A spin-1 Coulomb problem with spin–orbit coupling along one axis, in a Zeeman field

In effective atomic units, H = ½p² + 1.5S_yp_z − 0.2S_z − 1/r, with spin-1 matrices S. Enclose E, the lowest level with L_z = m = 0 and even parity under z → −z combined with 2S_z² − 1, in the 3D continuum.

Bounds, including intermediate ones, are rounded outwards (lower ones down, upper ones up), and each ε up to which W ≥ 0 is proved is rounded down. Gaps and percentages come from the printed numbers.

Without the attraction, H₀ has the lowest band ½p² − √((1.5p_z)² + 0.2²). At its minimum the spin makes an angle with the field whose cosine is 4/45, and the energy is E₀ = −1.5²/2 − 0.2²/4.5 ≈ −1.13389.

Absorbing the coupling into a matrix gauge field costs at most 2.25/2, so the diamagnetic inequality gives E ≥ −0.5 − 1.125 − 0.2 = −1.825. Giving 0.2p² to the attraction puts its lowest level in this sector, n = 1, at −0.5/0.4. Then the band of H₀ − 0.2p² starts at −1.5²/1.2 − 0.6·0.2²/4.5 ≥ −1.8804. Together, E ≥ −3.1304. From above, the trial function e^(−λr) with nℓ, spin = 1s, +1 has ⟨H⟩ = 0.5λ² − λ − 0.2, and λ = 1 gives E ≤ −0.7.

To prove E ≥ ε, show that H − ε has no negative eigenvalue. For a share t of the kinetic energy, write H − ε = [t(p² + λ²)/2 − 1/r] + W. The bracket is diagonal in the Sturmians, which are Coulomb functions with the common exponent λ and ⟨1/r⟩ = 1. Its entries are tλn − 1, with n = radial nodes + ℓ + 1, so only the first few are negative. If W ≥ 0, then W ≥ WP(PWP)⁻¹PW for any projector P (Aronszajn), and with P on a few Sturmians that leaves a finite matrix.

Now P takes all Sturmians with n ≤ N. The upper bound is Rayleigh–Ritz's in the same shells, with its own λ, and both are checked in interval arithmetic.
N | functions | λ | t | lower | upper | gap/binding | seconds, given λ
1 | 2 | 2.1 | 0.3 | −2.28 | −0.70 | 3.1 | 0.01
2 | 5 | 2 | 0.24 | −1.97 | −1.22 | 1.5 | 0.009
3 | 10 | 2 | 0.193 | −1.80 | −1.46 | 0.67 | 0.01
5 | 24 | 2 | 0.16 | −1.668 | −1.611 | 0.11 | 0.01
7 | 44 | 2 | 0.15 | −1.6422 | −1.6336 | 0.017 | 0.01
10 | 85 | 2 | 0.15 | −1.63778 | −1.63741 | 7.3e-4 | 0.02
14 | 161 | 2 | 0.15 | −1.6376052 | −1.6376006 | 9.1e-6 | 0.03
20 | 320 | 2 | 0.15 | −1.6376030923 | −1.6376030873 | 9.9e-9 | 0.1
With E₀ = −2041/1800, the binding energy obeys 0.5037141984 ≤ E₀ − E ≤ 0.5037142035, and relative gaps use its lower end. The earlier lower bounds fall short of the best upper one by 37% (diamagnetic inequality) and 296% (shared kinetic energy).

Keeping only the lowest angular momenta, at N = 10 and the same λ, with t searched afresh:
max ℓ | its weight in ψ at N = 20 (uncertified) | lower | upper
0 | 0.3191 | −2.29 | −0.69
1 | 0.3424 | −1.96 | −1.25
2 | 0.1952 | −1.79 | −1.49
3 | 0.0871 | −1.703 | −1.586
4 | 0.0356 | −1.664 | −1.618

At N = 10 and λ = 2, a small t leaves more Sturmians with tλn < 1, and a large t makes W ≥ 0 fail sooner:
t | 1/(tλ) | W ≥ 0 is proved up to ε = | lower
0.01 | 50.0 | −1.1652 | none found
0.04 | 12.5 | −1.2605 | none found
0.08 | 6.25 | −1.3911 | −1.6390
0.15 | 3.33 | −1.6311 | −1.63778
0.29 | 1.72 | −2.1709 | −2.171

The best Ritz function's moments (uncertified), with the first trial's in brackets, are ⟨1/r⟩ ≈ 1.01 (1.00), ⟨r⟩ ≈ 1.49 (1.50), ⟨S_yp_z⟩ ≈ −1.48 (0) and ⟨S_z⟩ ≈ 0.126 (1.00).

Other levels, bounded the same way:
sector | level | lower | upper | level − E ≥ | ≤
m = 0, odd parity | 1 | −1.63287 | −1.63286 | 0.00473 | 0.00475
m = 1, even parity | 1 | −1.25927 | −1.25903 | 0.37833 | 0.37858
m = 1, odd parity | 1 | −1.25922 | −1.25898 | 0.37838 | 0.37863

Varying the Zeeman field:
Zeeman field | E₀ | binding at least | at most
0 | −1.125 | 0.49999 | 0.50001
0.1 | −2029/1800 | 0.50092 | 0.50093
0.2 | −2041/1800 | 0.50371 | 0.50372
0.4 | −2089/1800 | 0.51488 | 0.51489
0.8 | −2281/1800 | 0.55859 | 0.55860